Bound states of a waveguide dead end with one lead

· A · B · ↑
C D E F G H
I J · K L ·
M · · N · ·

A to N are unit squares. The arrow continues its row or column to infinity. With hard walls, bound the eigenvalues λₙ of −∇² below the continuum.

Bounds are rounded outwards (lower ones down, upper ones up). Gaps and binding energies come from the printed numbers.

The lead is 1 wide, so the continuum's edge is π² = 9.869604. Hersch's method gives each shared border its own number p, and adds p∫ψ² over that border to the energy on one side and −p∫ψ² on the other, which changes nothing in total. Each piece then separates into intervals with these Robin coefficients at their ends (∞ at walls), and λ₁ is at least the lowest piece's level. The table gives each interval's two coefficients and its ground state, with rounded constants and coordinates measured within the piece, and adds up the exact levels, each rounded down.

piece | x ends: ground state | y ends: ground state | level ≥
A | (∞, ∞): sin(πx) | (−2.5, ∞): sinh(2.46(1−y)) | 9.86 − 6.08 = 3.78
B | (∞, ∞): sin(πx) | (−2.5, ∞): sinh(2.46(1−y)) | 9.86 − 6.08 = 3.78
C | (∞, −0.6): sin(1.05x) | (0.1, ∞): sin(1.63(1−y)) | 1.10 + 2.66 = 3.76
D | (0.6, 1.2): cos(1.23x − 0.45) | (0.6, 2.5): sin(1.44(1−y) + 0.52) | 1.50 + 2.07 = 3.57
E | (−1.2, −2.4): cosh(2.50x − 0.52) | (∞, ∞): sin(πy) | −6.23 + 9.86 = 3.63
F | (2.4, 0.4): sin(1.35x + 0.51) | (0.3, 2.5): sin(1.31(1−y) + 0.48) | 1.81 + 1.72 = 3.53
G | (−0.4, 1.6): sin(0.630(1−x) + 0.38) | (0.4, ∞): sin(1.79(1−y)) | 0.39 + 3.20 = 3.59
H | (−1.6, ∞): sinh(1.43(1−x)) | (∞, 2.5): sin(2.38y) | −2.04 + 5.66 = 3.62
I | (∞, 0): sin(πx/2) | (2.5, −0.1): sin(1.07y + 0.41) | 2.46 + 1.15 = 3.61
J | (0, ∞): cos(πx/2) | (∞, −0.6): sin(1.05y) | 2.46 + 1.10 = 3.56
K | (∞, 0.2): sin(1.69x) | (2.5, −0.3): sin(0.903y + 0.35) | 2.85 + 0.81 = 3.66
L | (−0.2, ∞): sin(1.43(1−x)) | (∞, −0.4): sin(1.26y) | 2.05 + 1.59 = 3.64
M | (∞, ∞): sin(πx) | (∞, −2.5): sinh(2.46y) | 9.86 − 6.08 = 3.78
N | (∞, ∞): sin(πx) | (∞, −2.5): sinh(2.46y) | 9.86 − 6.08 = 3.78

The lead at H, with p = −2.5, has π² − 2.5² ≥ 3.61. So λ₁ ≥ 3.53.

Cutting off a lead 1.5 widths down with a Robin wall of coefficient κ leaves a tail that costs at least its threshold minus κ². So λₙ is at least the smaller of that and the cut region's n-th level, which finite elements bound by Lehmann–Goerisch. The same functions, with tails that decay at the rate κ, give upper bounds. Binding is the edge minus the upper bound.

n | κ | lower | upper | binding/edge | gap/binding
1 | 2.42 | 4.01137 | 4.01141 | 59.4% | 0.00068%
2 | 2.382 | 4.19241 | 4.19244 | 57.5% | 0.00053%
3 | 1.357 | 8.02551 | 8.02564 | 18.7% | 0.0071%
4 | 1.181 | 8.47327 | 8.47346 | 14.1% | 0.014%
5 | 1.008 | 8.85299 | 8.85320 | 10.3% | 0.021%

Neumann cuts at the arrows' tails leave level 6 at or above 10.64, so exactly five levels lie below the edge. The maps give the trial probabilities in percent (uncertified), with the sign of ψ, or ± where both signs matter.

n = 1, with under 1% in the lead:
 · <1  ·  1  ·  ·
<1  1  2 32 22  1
<1  1  · 22 17  ·
<1  ·  ·  1  ·  ·

n = 2, with under 1% in the lead (rounding makes the sum 101%):
  ·  +1   ·  <1   ·   ·
+19 +34  +1  −1  −1  <1
+21 +20   ·  −1  −1   ·
 +1   ·   ·  <1   ·   ·

n = 3, with 1% in the lead:
  ·  +4   ·  +3   ·   ·
 ±2 +20 +15 +17  −6  −3
−16  −3   ·  ±2  −6   ·
 −2   ·   ·  <1   ·   ·

n = 4, with 4% in the lead:
  ·  −4   ·  +4   ·   ·
 ±1 −17  ±3 +19 −12 −11
+14  ±2   ·  ±1  −6   ·
 +2   ·   ·  <1   ·   ·

n = 5, with 8% in the lead:
  ·  <1   ·  −3   ·   ·
 <1  +1  −1 −10 −14 −19
 −1  <1   · +29  +8   ·
 <1   ·   ·  +6   ·   ·